Completing the square for H₈⁷⁺ as a heptagonal pyramid

Nuclei 1–7 (charge 1) are at height z = 0, 0.92 from the z axis, at azimuths 0°, 360/7°, …, 2160/7°; nucleus 8 (charge 1) is at (0,0,0.8). They are held fixed. An electron in ℝ³, at distances r₁, …, r₈ from them, has H = −½Δ − 1/r₁ − … − 1/r₈ in atomic units. We bound its ground energy E from below by an inequality that holds point by point.

Bounds are rounded outwards (lower ones down, upper ones up). Gaps, and the percentages of them closed, come from the printed numbers.

For any real vector field F, ‖∇ψ + Fψ‖² ≥ 0 shows that E is at least the infimum of W = V + ½div F − ½|F|², V being H's potential. With unit vectors uᵢ pointing away from the nuclei, div uᵢ = 2/rᵢ. So F = u₁ + u₂ + u₃ + u₄ + u₅ + u₆ + u₇ + u₈ cancels V exactly, but reaches |F| = 8 far away and proves only E ≥ −32.

The point group C₇v makes the sites within {1–7} equivalent. The distances are
site | to 1 | to 2 | to 3 | to 4 | to 5 | to 6 | to 7 | to 8
1 | 0 | 0.798 | 1.44 | 1.79 | 1.79 | 1.44 | 0.798 | 1.22
8 | 1.22 | 1.22 | 1.22 | 1.22 | 1.22 | 1.22 | 1.22 | 0

Keep those cusps but let F = Σ fᵢuᵢ weaken with tᵢ = rᵢ/(rᵢ + 1). Then V + ½div F = Σ [(fᵢ − Zᵢ)/rᵢ + ½uᵢ·∇fᵢ], Zᵢ being the charges. Tuning the coefficients, and then searching among round ones nearby, gives
f₁ = 1 − 1.8t₁ − 3.5t₁² + 1.1t₁(t₂+t₇) + 2.1t₁(t₃+t₆) − 1.1t₁(t₄+t₅) + 0.6t₁t₈,
f₈ = 1 − 1.5t₈ − 2.3t₈² + 0.4t₈(t₁+t₂+t₃+t₄+t₅+t₆+t₇),
and the others by symmetry. Far away every t is 1, so Σ fᵢ = 7×0.5 + 0 = 3.5 and W = −6.125. At some nearer points, in floating point, with W from the two rounded columns before it:
point | all tᵢ | all fᵢ | V + ½div F | ½F² | W
centroid | 0.48 0.48 0.48 0.48 0.48 0.48 0.48 0.41 | 0.42 0.42 0.42 0.42 0.42 0.42 0.42 0.55 | −7.109 | 0.027 | −7.136
midway 1–2 | 0.29 0.29 0.52 0.61 0.64 0.61 0.52 0.54 | 0.83 0.83 0.15 0.17 0.49 0.17 0.15 0.28 | −5.936 | 0.711 | −6.647
midway 1–8 | 0.38 0.45 0.54 0.58 0.58 0.54 0.45 0.38 | 0.66 0.45 0.24 0.30 0.30 0.24 0.45 0.64 | −6.562 | 0.530 | −7.092
midway 1–3 | 0.42 0.26 0.42 0.54 0.59 0.59 0.54 0.50 | 0.49 0.87 0.49 0.15 0.38 0.38 0.15 0.36 | −6.703 | 0.076 | −6.779
midway 1–4 | 0.47 0.43 0.43 0.47 0.51 0.53 0.51 0.45 | 0.42 0.53 0.53 0.42 0.36 0.36 0.36 0.46 | −6.975 | 0.105 | −7.080
At a nucleus W stays finite, but can depend on the direction of approach: −6.04 ± 0.60 at 1 and −6.56 ± 0.26 at 8. The lowest value that a search finds is −7.165, at the distances 1.2, 0.66, 0.66, 1.2, 1.6, 1.8, 1.6, 0.84 from the nuclei. Points prove nothing between them, so interval arithmetic covers space, up to symmetry, with about 70000 boxes, and proves W ≥ −7.17 in all of them and beyond. Hence E ≥ −7.17.

W is concave in the coefficients, so tuning them is a convex problem. The proved floors below come from unrounded coefficients, tuned with a penalty on their size and a margin far away to spare boxes; the last column is the optimum without those, on sample points and uncertified. If ten million boxes give no proof, the penalty is raised, and the table counts only the last try. Gaps are measured from the top of −6.9334 ≤ E ≤ −6.9320, which 18 Sturmian shells give in 1.9 s.
terms in fᵢ | coefficients | E ≥ | gap/(−E) | boxes | time | optimum
tᵢ | 2 | −9.45 | 36% | 1000 | 0.9 s | −9.42
up to tᵢ² | 4 | −9.25 | 33% | 2000 | 0.3 s | −9.16
up to tᵢ⁴ | 8 | −7.61 | 9.8% | 20000 | 0.5 s | −7.59
up to tᵢ², tᵢtⱼ | 9 | −7.14 | 3.0% | 70000 | 1.8 s | −7.12
up to tᵢ³, tᵢtⱼ | 11 | −6.995 | 0.91% | 600000 | 9.0 s | −6.990
up to tᵢ⁴, tᵢtⱼ, tᵢ²tⱼ, tᵢtⱼ² | 23 | −6.967 | 0.50% | 2000000 | 38 s | −6.958

From the optimum −9.16, two more powers of tᵢ close 70% of the gap, and the products tᵢtⱼ instead close 92%. In the second row, 80% of the optimum's Lagrange multipliers sit within 0.05 of {1–7}, where W swings over −7.83 ± 1.33 with the direction. With the products that swing is ± 0.56. Leaving out one product and its symmetric partners lowers the optimum −7.12 to −7.51 for t₁t₈ (1.22 apart), but widens the fourth row's optimal gap by under a fifth for t₁t₂ (0.798 apart), t₁t₃ (1.44 apart) or t₁t₄ (1.79 apart).